Extended Bose–Hubbard model on the honeycomb lattice at fixed chemical potential: moment bootstrap

Each site of the infinite honeycomb lattice holds any number of bosons, n = b†b. A site has 3 neighbours.
H = −Σ_⟨ij⟩ (b_i†b_j + h.c.) + ½ Σ_⟨ij⟩ n_i n_j + Σ n_i(n_i − 1) − Σ n_i.
Bound e, the lowest energy per site over all particle numbers.

Bounds and proved ranges are rounded outwards (lower ends down, upper ends up). Gaps come from the rounded bounds.

For a first lower bound, dropping (b_i − b_j)†(b_i − b_j) ≥ 0 and n_i n_j ≥ 0 from every bond leaves n(n − 1) − 4n on each site. For n = 0, 1, 2, … this convex function starts 0, −4, −6, −6, −4, so e ≥ −6.

Trial states give the upper bounds −2.552 from a mean-field product with ⟨n⟩ = 1.25 and |⟨b⟩| = 1.09; −2.622 from a product of clusters of 4 sites.

The bootstrap works with the moments of a large periodic lattice's ground state, which stays a ground state when averaged over the space group, complex conjugation and the global phase. Let 1 be a neighbour of site 0, and average over the choices. Then
e = −⟨n⟩ + ⟨b†²b²⟩ − 3⟨b₀†b₁⟩ + ¾⟨n₀n₁⟩.
Minimizing this under constraints that the ground state obeys gives a lower bound. For any operators O, the matrix ⟨O†O′⟩ is positive (positivity), and ⟨[H, O]⟩ = 0 (stationarity). As no O can lower the energy, the matrix G(O, O′) = ½⟨O†[H, O′] + O′†[H, O]⟩ is positive too (stability). For example,
G(b, b) = ⟨n⟩ − 2⟨b†²b²⟩ + 3⟨b₀†b₁⟩ − (3/2)⟨n₀n₁⟩
G(b†, b†) = −1 + (9/2)⟨n⟩ + 2⟨b†²b²⟩ − 3⟨b₀†b₁⟩ + (3/2)⟨n₀n₁⟩
G(n, n) = 3⟨b₀†b₁⟩
G(b², b²) = −4⟨b†³b³⟩ + 6⟨b₀†²b₀b₁⟩ − 3⟨b₀†²b₁†b₀²b₁⟩
G(b†b², b†b²) = −⟨b†²b²⟩ − 5⟨b†³b³⟩ − 2⟨b†⁴b⁴⟩ + 6⟨b₀†²b₀b₁⟩ − (3/2)⟨b₀†²b₁†b₀²b₁⟩ + 3⟨b₀†³b₀²b₁⟩ − (3/2)⟨b₀†³b₁†b₀³b₁⟩
G(b†², b†²) = 30⟨n⟩ + 24⟨b†²b²⟩ + 4⟨b†³b³⟩ − 12⟨b₀†b₁⟩ + 12⟨n₀n₁⟩ − 6⟨b₀†²b₀b₁⟩ + 3⟨b₀†²b₁†b₀²b₁⟩
G(b, b†b²) = −⟨b†²b²⟩ − 2⟨b†³b³⟩ + 3⟨b₀†²b₀b₁⟩ − (3/2)⟨b₀†²b₁†b₀²b₁⟩

The first rung is positivity for the operators 1, b₀², b₀³, and b, b† and n on site 0 and its 3 neighbours. Later rungs add stationarity and stability, which grow with the moments in use, and these groups of operators with their adjoints (not counting any that the first rung has):
hops (24 operators): b_i†b_j, n_j on bonds with an end within one step
far (30 operators): b within three steps
two-step (18 operators): b_i†b_k for two-step paths that contain site 0
cubics (104 operators): b_i, n_i b_i, n_i b_j, b_i†b_j² on the hops' bonds
pairs (37 operators): b_i², b_i b_j there
quartics (55 operators): b_i†²b_i², b_i†²b_i b_j, n_i n_j there
integers: ⟨O†(n₀ − m)(n₀ − m − 1)O′⟩ is positive, for m = 0…3 and O of degree 2 or less
Each dual certificate is checked in interval arithmetic. Its residual is controlled by a priori bounds ⟨b†ᵏbᵏ⟩ ≤ 3.0, 6.0, 12, 24, … for k = 1, 2, …, which follow from G(bᵏ, bᵏ) ≥ 0.

Each row keeps the earlier constraints. Where there was a choice, the first column shows the gap that each candidate would leave, and the best was taken. Gaps to −2.622 are relative to the size of the best trial state's hopping energy, which is 3.62.
gap if added | added | moments | largest matrix | e ≥ | gap | seconds (other candidates excluded)
– | first rung | 7 | 5 | −3.572 | 26% | 0.02
– | stationarity and stability | 15 | 5 | −3.572 | 26% | 0.02
hops 6.3%, far 26%, two-step 12%, cubics 14%, pairs 26%, quartics 24%, integers 25% | hops | 159 | 29 | −2.851 | 6.3% | 0.09
far 6.2%, two-step 5.5%, cubics 4.9%, pairs 5.5%, quartics 4.8%, integers 6.3% | quartics | 390 | 84 | −2.797 | 4.8% | 0.6
far 4.8%, two-step 4.4%, cubics 4.3%, pairs 4.8%, integers 4.7% | cubics | 1635 | 84 | −2.778 | 4.3% | 8
far 4.1%, two-step 4.1%, pairs 4.3%, integers 4.3% | far | 1820 | 84 | −2.771 | 4.1% | 11
two-step 3.9%, pairs 4.1%, integers 4.1% | two-step | 2089 | 102 | −2.763 | 3.9% | 18
pairs 3.9%, integers 3.9% | integers | 2162 | 102 | −2.763 | 3.9% | 19
– | pairs | 2282 | 102 | −2.763 | 3.9% | 22
The last rung has 113 stationarity equations. Its gap is 5.0% without stability, 4.9%* without quartics, 4.5% without hops, 4.4% without cubics, 4.1% without two-step, 4.1% without far, 4.0% without stationarity and still 3.9% without integers or without pairs. An asterisk means that the solver stalled short of the optimum, and the entry is the best that was certified with those constraints or some of them.

Some optimal moments of the first and last rungs follow. They are uncertified, and quantities at an optimum use their unrounded values. Extremizing a moment on the last rung, with the energy held below the best trial state's, proves a range for it. A dash marks a first-rung moment that isn't in e, or a range that wasn't calculated.
moment | first rung | last rung | proved range
⟨n⟩ | 1.43 | 1.29 | 1.18 to 1.35
⟨b†²b²⟩ | 0.61 | 1.14 | 0.92 to 1.26
⟨b₀†b₁⟩ | 1.43 | 1.24 | 1.10 to 1.29
⟨n₀n₁⟩ | 2.041 | 1.493 | –
⟨b†³b³⟩ | – | 0.658 | –
At the last optimum, G(b, b†b²)² ≤ G(b, b) G(b†b², b†b²) reads 0.378² ≤ 0.507 × 2.67. The density is strictly between 1 and 2, which excludes a Mott insulator of integer filling. Maximizing e under the same constraints, with no trial state, gives e ≤ −0.848. In all, −2.763 ≤ e ≤ −2.622. Fitted to the last rung's moments, the operator A ≈ b₀ + 0.13n₀b₀ − 0.46 Σ_j b_j + 0.045n₀ Σ_j b_j + 0.034 Σ_j n_j b_j has ⟨A†A⟩ = 0.0032 before rounding, against 1.3 for its first term alone, so its square is a nearly tight constraint.

With stationarity, stability, hops, quartics and cubics added, at other chemical potentials:
coefficient of Σ n | e ≥ | trial state's e | ⟨n⟩
0 | −1.63 | −1.50 | 0.86 to 1.07
−1/2 | −2.17 | −2.02 | 1.01 to 1.21
−3/2 | −3.47 | −3.29 | 1.31 to 1.51
−2 | −4.23 | −4.04 | 1.46 to 1.65